Building Bazley's bound for ¹Σ⁺, ³Σ⁺ and ³Π in BeLi⁵⁺ at R = 0.5 bohr

Two electrons move in the continuum around fixed nuclei: Be and Li are a distance R apart, where R = 0.5. In atomic units Ĥ = h₁ + h₂ + 1/r₁₂, with h = −∇²/2 − 4/r_Be − 3/r_Li. Energies omit the nuclear repulsion, 12/0.5 = 24. The point group is C∞v, of whose rotations about the z axis only multiples of 45° are used to sort the states. In each of the sectors ¹Σ⁺ (totally symmetric), ³Σ⁺ and ³Π (transforming like x), the levels are E₀ ≤ E₁ ≤ …, with each multiplet counted once. Which configurations carry the lower bound on E₀?

Bounds are rounded outwards (lower ones down, upper ones up). Gaps and percentages come from the printed numbers.

The states of h below −1.23 are counted by the eigenvalues above 1 of its Birman–Schwinger kernel. Expanding that in 1300 Sturmians, with a bound on the rest, shows that eigenvalue number 31 is at most 0.927, so there are only 30: 10×σ + 6×π + 3×δ + φ. Gaussian orbitals |i⟩ approximate those, and 3×π + 3×σ + δ more, marked °, allow for correlation. Bounds on their residuals prove h ≥ Σ eᵢ|i⟩⟨i| − 1.23(1 − P), where P projects on all 41. These are the main ones used below, with their radius about the centre of charge, their mean inverse distance from each kind of centre (which shows where they sit) and their e:

orbital | √⟨r²⟩ | ⟨1/r_Be⟩ | ⟨1/r_Li⟩ | e
1σ | 0.406 | 3.81 | 2.71 | −14.617
2σ | 0.639 | 2.30 | 2.71 | −7.832
1π | 0.894 | 1.43 | 1.37 | −5.408
3σ | 1.22 | 1.23 | 1.06 | −4.625
4σ | 1.7 | 0.88 | 0.95 | −3.089
2π | 1.6 | 0.80 | 0.80 | −2.766
3π | 2.1 | 0.68 | 0.66 | −2.509
6σ | 2.5 | 0.61 | 0.56 | −2.247
7σ | 3.2 | 0.47 | 0.50 | −1.671
6π | 3.7 | 0.40 | 0.39 | −1.441
10σ | 4.2 | 0.36 | 0.34 | −1.324
7π° | 2.4 | 0.92 | 0.84 | −0.501
11σ° | 1.4 | 2.57 | 3.51 | −0.073
12σ° | 1.2 | 2.28 | 2.29 | 0.192
13σ° | 1.5 | 3.43 | 1.80 | 0.612
9π° | 0.74 | 2.81 | 2.04 | 5.873

Without repulsion a configuration has its bare energy, the sum of its e. A state with an electron outside P is only known to lie above −14.617 − 1.23 = −15.847, a ceiling on every bound from these orbitals. Bazley's projection restores part of the repulsion: by Cauchy–Schwarz, 1/r₁₂ is at least the operator that is (Q r₁₂ Q)⁻¹ on a set Q of configurations and 0 elsewhere, so that replacement lowers every level. A bound is set either by an eigenvalue of the matrix inside Q or by something left outside. Q starts from the lowest configuration. Each later step adds the lowest one outside if that holds the bound down, and otherwise the one that gains most at that step. The first few give a certificate: with their bare energies D on a diagonal and a rounded matrix M ≥ Q r₁₂ Q, completing squares in D + M⁻¹ − x leaves as many negative ones as there are eigenvalues below x. That is done with the exact M⁻¹ and shown rounded, without terms under 0.0005, and rounding M and x can leave it a little below the table's row for the same configurations. The conclusions use each table's last row, and not these short certificates.

¹Σ⁺ has 13·14/2 (σ⊗σ) + 9·10/2 (π⊗π) + 4·5/2 (δ⊗δ) + 1·2/2 (φ⊗φ) = 147 configurations. From above, 256 correlated Gaussians give −26.7684, which leaves 2.4656 to recover from bare (1σ)².

added to Q | its bare energy | bound set by | E₀ ≥ | recovered
(1σ)² | −14.617 − 14.617 = −29.234 | Q's matrix | −27.292 | 78.8%
1σ 3σ | −14.617 − 4.625 = −19.242 | Q's matrix | −27.237 | 81.0%
1σ 13σ° | −14.617 + 0.612 = −14.005 | Q's matrix | −27.197 | 82.6%
(2σ)² | −7.832 − 7.832 = −15.664 | Q's matrix | −27.159 | 84.2%
1σ 6σ | −14.617 − 2.247 = −16.864 | Q's matrix | −27.133 | 85.2%
1σ 10σ | −14.617 − 1.324 = −15.941 | Q's matrix | −27.102 | 86.5%
2σ 11σ° | −7.832 − 0.073 = −7.905 | Q's matrix | −27.090 | 87.0%
all 147 |  | Q's matrix | −26.924 | 93.7%

For the first three, with x = −27.198:

rows of M | rows of M⁻¹, to four decimals | diagonal of D + M⁻¹ − x
0.515  −0.135  −0.087 | 2.0476  0.2668  0.2126 | 0.0116
−0.135  1.177  −0.177 | 0.2668  0.9063  0.1732 | 8.8623
−0.087  −0.177  1.060 | 0.2126  0.1732  0.9898 | 14.1828

The quadratic form is about 14.183(v₃ + 0.015v₁ + 0.012v₂)² + 8.860(v₂ + 0.030v₁)² + 0.0005v₁². Outside Q nothing is below 1σ 2σ at −22.449, so E₀ ≥ −27.198, against the table's −27.197.

³Σ⁺ has 13·12/2 (σ⊗σ) + 9·8/2 (π⊗π) + 4·3/2 (δ⊗δ) = 120 configurations. From above, 256 correlated Gaussians give −21.0118, which leaves 1.4372 to recover from bare 1σ 2σ.

added to Q | its bare energy | bound set by | E₀ ≥ | recovered
1σ 2σ | −14.617 − 7.832 = −22.449 | Q's matrix | −21.191 | 87.5%
2σ 3σ | −7.832 − 4.625 = −12.457 | Q's matrix | −21.171 | 88.9%
1σ 4σ | −14.617 − 3.089 = −17.706 | Q's matrix | −21.153 | 90.2%
1σ 11σ° | −14.617 − 0.073 = −14.690 | Q's matrix | −21.136 | 91.4%
1σ 7σ | −14.617 − 1.671 = −16.288 | Q's matrix | −21.122 | 92.3%
2σ 12σ° | −7.832 + 0.192 = −7.640 | Q's matrix | −21.107 | 93.4%
2σ 13σ° | −7.832 + 0.612 = −7.220 | Q's matrix | −21.102 | 93.7%
all 120 |  | Q's matrix | −21.041 | 98.0%

For the first three, with x = −21.155:

rows of M | rows of M⁻¹, to four decimals | diagonal of D + M⁻¹ − x
0.796  −0.136  −0.154 | 1.2994  0.1235  0.1141 | 0.0054
−0.136  1.339  0.100 | 0.1235  0.7620  −0.0347 | 9.4600
−0.154  0.100  1.646 | 0.1141  −0.0347  0.6203 | 4.0693

The quadratic form is about 9.460(v₂ + 0.013v₁ − 0.004v₃)² + 4.069(v₃ + 0.028v₁)² + 0.0006v₁². Outside Q nothing is below 1σ 3σ at −19.242, so E₀ ≥ −21.155, against the table's −21.153.

³Π has 13·9 (σ⊗π) + 9·4 (π⊗δ) + 4·1 (δ⊗φ) = 157 configurations. From above, 256 correlated Gaussians give −18.8192, which leaves 1.2058 to recover from bare 1σ 1π.

added to Q | its bare energy | bound set by | E₀ ≥ | recovered
1σ 1π | −14.617 − 5.408 = −20.025 | Q's matrix | −18.970 | 87.5%
1σ 3π | −14.617 − 2.509 = −17.126 | Q's matrix | −18.943 | 89.7%
1π 3σ | −5.408 − 4.625 = −10.033 | Q's matrix | −18.931 | 90.7%
1σ 7π° | −14.617 − 0.501 = −15.118 | Q's matrix | −18.921 | 91.6%
1σ 6π | −14.617 − 1.441 = −16.058 | Q's matrix | −18.905 | 92.9%
1σ 9π° | −14.617 + 5.873 = −8.744 | Q's matrix | −18.895 | 93.7%
1π 13σ° | −5.408 + 0.612 = −4.796 | Q's matrix | −18.891 | 94.0%
all 157 |  | Q's matrix | −18.836 | 98.6%

For the first three, with x = −18.934:

rows of M | rows of M⁻¹, to four decimals | diagonal of D + M⁻¹ − x
0.949  −0.244  −0.133 | 1.1010  0.1335  0.0920 | 0.0100
−0.244  1.990  0.032 | 0.1335  0.5189  0.0007 | 2.3269
−0.133  0.032  1.545 | 0.0920  0.0007  0.6552 | 9.5562

The quadratic form is about 9.556(v₃ + 0.010v₁)² + 2.327(v₂ + 0.057v₁)² + 0.0014v₁². Outside Q nothing is below 1σ 2π at −17.383, so E₀ ≥ −18.934, against the table's −18.931.

Taking out of the full Q every configuration with an orbital of one symmetry lowers the bounds by:

orbitals | ¹Σ⁺ | ³Σ⁺ | ³Π
σ | 2.310 (to bare (1σ)²) | 1.408 (to bare 1σ 2σ) | 1.189 (to bare 1σ 1π)
π | 0.081 | 0.015 | 1.189 (to bare 1σ 1π)
δ | 0.002 | under 0.001 | 0.014
φ | under 0.001 | unused | under 0.001

The full bounds took 25 s. In the vector that attains each (uncertified), the slack comes from the projected repulsion and from replacing h by e. Those two parts reach from the unrounded bound up to that vector's own true energy, and so need not add up to the gap to the Gaussians' upper bound. That gap is also given relative to the ionization energy (the ion's ground energy, from a separate trial function, less this level's upper bound: −14.615 + 26.768 = 12.153 for ¹Σ⁺, −14.615 + 21.011 = 6.396 for ³Σ⁺, −14.615 + 18.819 = 4.204 for ³Π).

sector | leading weights | true − projected repulsion | ⟨h₁ + h₂⟩ − bare | gap
¹Σ⁺ | (1σ)² 0.994, 1σ 3σ 0.0020, 1σ 2σ 0.00088 | 2.3996 − 2.2430 = 0.1566 | 0.0104 | 0.1556 (1.3%)
³Σ⁺ | 1σ 2σ 0.996, 1σ 4σ 0.0020, 1σ 11σ° 0.00064 | 1.4035 − 1.3805 = 0.0230 | 0.0098 | 0.0292 (0.46%)
³Π | 1σ 1π 0.988, 1σ 3π 0.0082, 1σ 7π° 0.0011 | 1.1605 − 1.1471 = 0.0134 | 0.0048 | 0.0168 (0.40%)